A sum of squares for the transverse-field Ising model on two triangles that share a side

Each site has a spin ½ with Pauli matrices X, Y, Z, and a string is a product of these. Enclose the lowest eigenvalue E₀ of
  (a) H = −Z₁Z₂ − Z₁Z₃ − Z₂Z₃ − Z₂Z₄ − Z₃Z₄ − 2X₁ − 2X₂ − 2X₃ − 2X₄
  (b) H = 3Z₁Z₂ + 3Z₁Z₃ + 2Z₂Z₃ + 3Z₂Z₄ + 3Z₃Z₄ − 4X₁ − 2X₂ − 2X₃ − 4X₄

Bounds are rounded outwards (lower ones down, upper ones up). Unless stated otherwise, percentages come from the rounded numbers as printed.

(a) Giving each term its own lowest eigenvalue, E₀ ≥ −13. The aim is to write the energy as a constant plus squares A†A, whose means cannot be negative. H is unchanged by the site permutations (1 4) and (2 3). Average the ground state over the group that these generate, and write ≃ between operators that then have equal means. Then H ≃ −4Z₁Z₂ − Z₂Z₃ − 4X₁ − 4X₂. In A†A, two strings with real coefficients leave a cross term only if they commute, and a relative factor i reverses that. Take
  A₁ = 10 − 5Z₁Z₂ − 2Z₁Z₃ − 8X₁ + 3iZ₁Y₂
    A₁†A₁ = 202 − 100Z₁Z₂ − 40Z₁Z₃ − 160X₁ + 20Z₂Z₃ − 30X₂ − 48Y₁Y₂ ≃ 202 − 140Z₁Z₂ − 160X₁ + 20Z₂Z₃ − 30X₂ − 48Y₁Y₂
  A₂ = 8 − 2Z₁Z₃ − 3Z₂Z₃ − 8X₃ + 2iZ₂Y₄ − 3iZ₃Y₄
    A₂†A₂ = 154 − 32Z₁Z₃ − 60Z₂Z₃ − 128X₃ + 12Z₁Z₂ + 48Y₃Y₄ ≃ 154 − 20Z₁Z₂ − 60Z₂Z₃ − 128X₂ + 48Y₁Y₂
Let W = A₁†A₁ + A₂†A₂, and compare it with the energy term by term:
operator | coefficient in W | in 40H
Z₁Z₂ | −140 − 20 = −160 | −160
Z₂Z₃ | 20 − 60 = −40 | −40
X₁ | −160 | −160
X₂ | −30 − 128 = −158 | −160
Y₁Y₂ | −48 + 48 = 0 | 0
1 | 202 + 154 = 356 | 0
So 40H ≃ W − 356 − 2X₂. As ⟨W⟩ ≥ 0 and no string's mean exceeds 1 in size, E₀ ≥ (−356 − 2)/40 = −8.95.

For an upper bound, start from the state with X₁ = X₂ = X₃ = X₄ = 1. With c = cos θ and s = sin θ, U = exp(iθG/2) has U†PU = cP + i·sPG if P anticommutes with G. Apply U in turn for
  G = Z₃Y₄, c₁ = 24/25, s₁ = 7/25
  G = Y₂Z₃, c₂ = 24/25, s₂ = 7/25
  G = Y₁Z₃, c₃ = 24/25, s₃ = 7/25
  G = Y₂Z₄, c₄ = 24/25, s₄ = 7/25
Only products of the fixed strings have nonzero means in the starting state, so ⟨Z₁Z₂⟩ = s₂s₃c₄ + s₁c₂s₃s₄ = 37632/390625, ⟨Z₁Z₃⟩ = s₃ = 7/25, ⟨Z₂Z₃⟩ = s₂c₄ + s₁c₂s₄ = 5376/15625, ⟨Z₂Z₄⟩ = s₁s₂c₄ + c₂s₄ = 5376/15625, ⟨Z₃Z₄⟩ = s₁ = 7/25, ⟨X₁⟩ = c₃ = 24/25, ⟨X₂⟩ = c₂c₄ − s₁s₂s₄ = 14057/15625, ⟨X₃⟩ = c₁c₂c₃ = 13824/15625, ⟨X₄⟩ = c₁c₄ = 576/625. This gives ⟨H⟩ = −37632/390625 − 7/25 − 5376/15625 − 5376/15625 − 7/25 − 2·(24/25) − 2·(14057/15625) − 2·(13824/15625) − 2·(576/625) ≤ −8.6764.

Hence −8.95 ≤ E₀ ≤ −8.6764, a gap of 3.2% of the trial energy's depth below the spectrum's mean (at 0). Numerically (uncertified) E₀ ≈ −8.8570, so the upper bound has 66% of the slack. Of the unrounded lower bound's slack in the ground state, in shares rounded to add up, the squares in turn hold 22%, 69%, and the leftover terms 9%.

(b) Term by term, E₀ ≥ −26. Average as before. Then H ≃ 12Z₁Z₂ + 2Z₂Z₃ − 8X₁ − 4X₂. Take
  A₁ = 12 + 5Z₁Z₂ + 3Z₁Z₃ − 6X₁ − 2X₂ − X₃ + 2iY₂Z₃ + iY₂Z₄
    A₁†A₁ = 224 + 120Z₁Z₂ + 72Z₁Z₃ − 144X₁ − 48X₂ − 24X₃ + 38Z₂Z₃ − 10Z₁Z₂X₃ + 8Z₁X₂Z₃ + 10Z₁X₂Z₄ + 24X₁X₂ + 12X₁X₃ + 4X₂X₃ + 4Z₂Z₄ − 4Y₂Y₃ + 4Z₃Z₄ ≃ 224 + 200Z₁Z₂ − 144X₁ − 72X₂ + 38Z₂Z₃ − 2Z₁Z₂X₃ + 10Z₁X₂Z₄ + 36X₁X₂ + 4X₂X₃ − 4Y₂Y₃
  A₂ = 4X₂ − 4X₄ − 2iZ₁Y₂ − iZ₁Y₃ − Z₁Z₄
    A₂†A₂ = 38 − 32X₂X₄ + 16Z₁Z₂ − 8Z₁X₂Z₄ + 4Y₂Y₃ ≃ 38 − 32X₁X₂ + 16Z₁Z₂ − 8Z₁X₂Z₄ + 4Y₂Y₃
Let W = A₁†A₁ + A₂†A₂:
operator | in W | in 18H
Z₁Z₂ | 200 + 16 = 216 | 216
Z₂Z₃ | 38 | 36
X₁ | −144 | −144
X₂ | −72 | −72
Z₁Z₂X₃ | −2 | 0
Z₁X₂Z₄ | 10 − 8 = 2 | 0
X₁X₂ | 36 − 32 = 4 | 0
X₂X₃ | 4 | 0
Y₂Y₃ | −4 + 4 = 0 | 0
1 | 224 + 38 = 262 | 0
So 18H ≃ W − 262 − 2Z₂Z₃ + 2Z₁Z₂X₃ − 2Z₁X₂Z₄ − 4X₁X₂ − 4X₂X₃. Thus E₀ ≥ (−262 − 2 − 2 − 2 − 4 − 4)/18 = −46/3 ≥ −15.3334.

For an upper bound, start from the state with X₁ = X₂ = X₃ = X₄ = 1. Apply U in turn for
  G = Z₃Y₄, c₁ = 15/17, s₁ = −8/17
  G = Y₁Z₃, c₂ = 15/17, s₂ = −8/17
  G = Z₁Y₂, c₃ = 15/17, s₃ = −8/17
  G = Z₂Y₄, c₄ = 12/13, s₄ = −5/13
Then ⟨Z₁Z₂⟩ = s₃ = −8/17, ⟨Z₁Z₃⟩ = s₂ = −8/17, ⟨Z₂Z₃⟩ = s₂s₃ = 64/289, ⟨Z₂Z₄⟩ = s₁s₂s₃c₄ + c₁s₄ = −27819/63869, ⟨Z₃Z₄⟩ = s₁c₄ + c₁s₂s₃s₄ = −32544/63869, ⟨X₁⟩ = c₂c₃ = 225/289, ⟨X₂⟩ = c₃c₄ = 180/221, ⟨X₃⟩ = c₁c₂ = 225/289, ⟨X₄⟩ = c₁c₄ − s₁s₂s₃s₄ = 49460/63869. This gives ⟨H⟩ = 3·(−8/17) + 3·(−8/17) + 2·(64/289) + 3·(−27819/63869) + 3·(−32544/63869) − 4·(225/289) − 2·(180/221) − 2·(225/289) − 4·(49460/63869) ≤ −14.6137.

Hence −15.3334 ≤ E₀ ≤ −14.6137, a gap of 4.9% of the trial energy's depth below the spectrum's mean (at 0). Numerically E₀ ≈ −14.6830, so the lower bound has 90% of the slack. The squares hold 14%, 30%, and the leftover terms 56%.